Is there a complete gap above band 2 of a rectangular lattice with plane group p2mg?

An atom in the infinite continuum has H = −∇² + V with

V = 3 cos y − 5 sin x sin y.

The coordinates are the phases bᵢ·r of the cell's reciprocal basis, so ∇² = ∂x² + 2∂y², with energies in units of ħ²b₁²/2m. Reciprocal vectors G = (h, j) have integer entries, and |G|² = h² + 2j². Bound Δ = min E₃(k) − max E₂(k), over the whole Brillouin zone of the primitive cell.

Bounds are rounded outwards (lower ones down, upper ones up), and squared distances are rounded up. Percentages and bounds on Δ come from the printed numbers, unless marked “before rounding” or “by slope”.

Term by term V ≥ −(3×1 + 5×1) = −8, and subdividing the cell proves V ≥ v = −5.84. Treated as separate oscillators (uncertified), the wells give Δ ≈ 2.9.

well at (in units of π) | per primitive cell | V | curvatures κ | quanta √(2κ) | lowest level
(1/2, 0.67) | 2 | −5.83 | 4.29, 11.7 | 2.93, 4.84 | −1.95

Symmetry and time reversal leave 1/4 of the zone, a quadrilateral with corners Γ = (0, 0), X = (1/2, 0), Y = (0, 1/2) and S = (1/2, 1/2), where |k|² ≤ 3/4. Plane waves up to a cutoff give upper bounds. On the rest H(k) ≥ d(G) = (|G| − |k|max)² − 5.84. If every d exceeds −0.1, subtracting Σ V|G⟩⟨G|V/(d + 0.1) over them (Schur) gives a lower matrix, whose levels below −0.1 are lower bounds at every k. Where a coarse search puts the edges, the two matrices give:

G² up to | waves | least d | E₂ at Γ | E₃ at Γ
4 | 11 | (√6 − 0.866)² − 5.84 ≈ −3.3 | ≤ −1.66, no lower bound | ≤ −0.34, no lower bound
11 | 27 | (√12 − 0.866)² − 5.84 ≈ 0.9 | [−3.09, −2.13] | [−2.45, −0.72]
22 | 51 | (√24 − 0.866)² − 5.84 ≈ 10.4 | [−2.18632, −2.18557] | [−0.8087, −0.8073]
44 | 101 | (√48 − 0.866)² − 5.84 ≈ 30.9 | [−2.18592, −2.18591] | [−0.80798, −0.80797]

With 101 waves, the symmetry points and corners show that Δ ≤ −0.8 + 2.19 = 1.39:

k | levels for V = 0 | lower bands, roughly | E₂ | E₃
Γ | 0, 1 (×2) | −2.5 | [−2.19, −2.18] | [−0.81, −0.80]
X | 1/4 (×2), 9/4 (×6) | −2.4 | [−2.40, −2.39] | [−0.25, −0.24]
Y | 1/2 (×2), 3/2 (×4) | −2.5 | [−2.20, −2.19] | [−0.79, −0.78]
S | 3/4 (×4) | −2.4 | [−2.39, −2.38] | [−0.27, −0.26]

In between, use that H(k) − |k|² is affine in k. Cut the domain into six cells and freeze the two lowest states of each centre. Their top Ritz value is at least E₂ and convex in k, so the corners prove E₂ ≤ −2.06:

corners | top Ritz value there
Γ, (0, 1/4), (1/4, 1/4) | −2.10, −2.15, −2.18
Γ, (1/4, 0), (1/4, 1/4) | −2.11, −2.22, −2.18
(0, 1/4), Y, (1/4, 1/4) | −2.15, −2.11, −2.18
(1/4, 0), X, (1/4, 1/4) | −2.23, −2.34, −2.19
(1/4, 1/4), Y, S | −2.19, −2.06, −2.29
(1/4, 1/4), X, S | −2.22, −2.24, −2.23

For E₃, cut the domain afresh, and in each cell add to the lower matrix a large multiple of the projector on the centre's two lowest states. That has rank two, so the least eigenvalue μ is still at most E₃. For any point c, μ − |k − c|² is concave in k, so its least value at the corners bounds the whole cell. With rounded entries this gives E₃ ≥ −0.90:

corners | μ there | c | squared distance to c | least difference
Γ, (0, 1/4), (1/4, 1/4) | −0.83, −0.82, −0.70 | (0, 0.12) | 0.03, 0.04, 0.10 | −0.86
Γ, (1/4, 0), (1/4, 1/4) | −0.87, −0.67, −0.66 | Γ | 0, 0.07, 0.19 | −0.87
(0, 1/4), Y, (1/4, 1/4) | −0.81, −0.80, −0.70 | (0, 0.36) | 0.03, 0.04, 0.09 | −0.84
(1/4, 0), X, (1/4, 1/4) | −0.66, −0.29, −0.66 | (0.25, 0.12) | 0.03, 0.10, 0.04 | −0.70
(1/4, 1/4), Y, S | −0.65, −0.90, −0.35 | Y | 0.19, 0, 0.25 | −0.90
(1/4, 1/4), X, S | −0.67, −0.30, −0.32 | (1/4, 1/4) | 0, 0.19, 0.19 | −0.67

Conversely, E₂ ≥ −2.185919 at Γ and E₃ ≤ −0.807975 there too, so Δ ≤ 1.377944. The slack is the distance to that, as a share of its size. Now bisect the worst cell repeatedly, each half keeping its parent's bound if that is better. Here the corner values and distances aren't rounded. For comparison, the last column uses only that √(E + 5.84) has slope at most 1 in k, with at least as many cells.

cells | max E₂ ≤ | min E₃ ≥ | Δ ≥ | slack | time | Δ ≥, by slope
2 + 2 | −1.88 | −0.99 | 0.89 | 35% | 16 ms | −2.67
6 + 6 | −2.06 | −0.90 | 1.16 | 16% | 62 ms | −0.72
24 + 24 | −2.174 | −0.812 | 1.362 | 1.2% | 0.3 s | 0.30
100 + 100 | −2.185876 | −0.807977 | 1.377899 | 0.0033% | 1.1 s | 0.89

So 1.377899 ≤ Δ ≤ 1.377944, and the gap is complete. Before rounding, the cutoff's uncertainty in the two levels behind the upper bound makes up 5.8% of this interval. Discarding the cells whose bounds rule them out puts the maximum within 0.18 of Γ and the minimum within 0.0086 of Γ, up to symmetry. The oscillator estimate is about 2.1 times the gap.

The same proof at other depths gives:

V scaled by | max E₂ | min E₃ | Δ
0.25 | [0.56, 0.57] | [0.83, 0.84] | [0.26, 0.28]
0.5 | [−0.26, −0.24] | [0.40, 0.41] | [0.64, 0.67]
0.75 | [−1.19, −1.18] | [−0.17, −0.16] | [1.01, 1.03]
1 | [−2.185919, −2.185876] | [−0.807977, −0.807975] | [1.377899, 1.377944]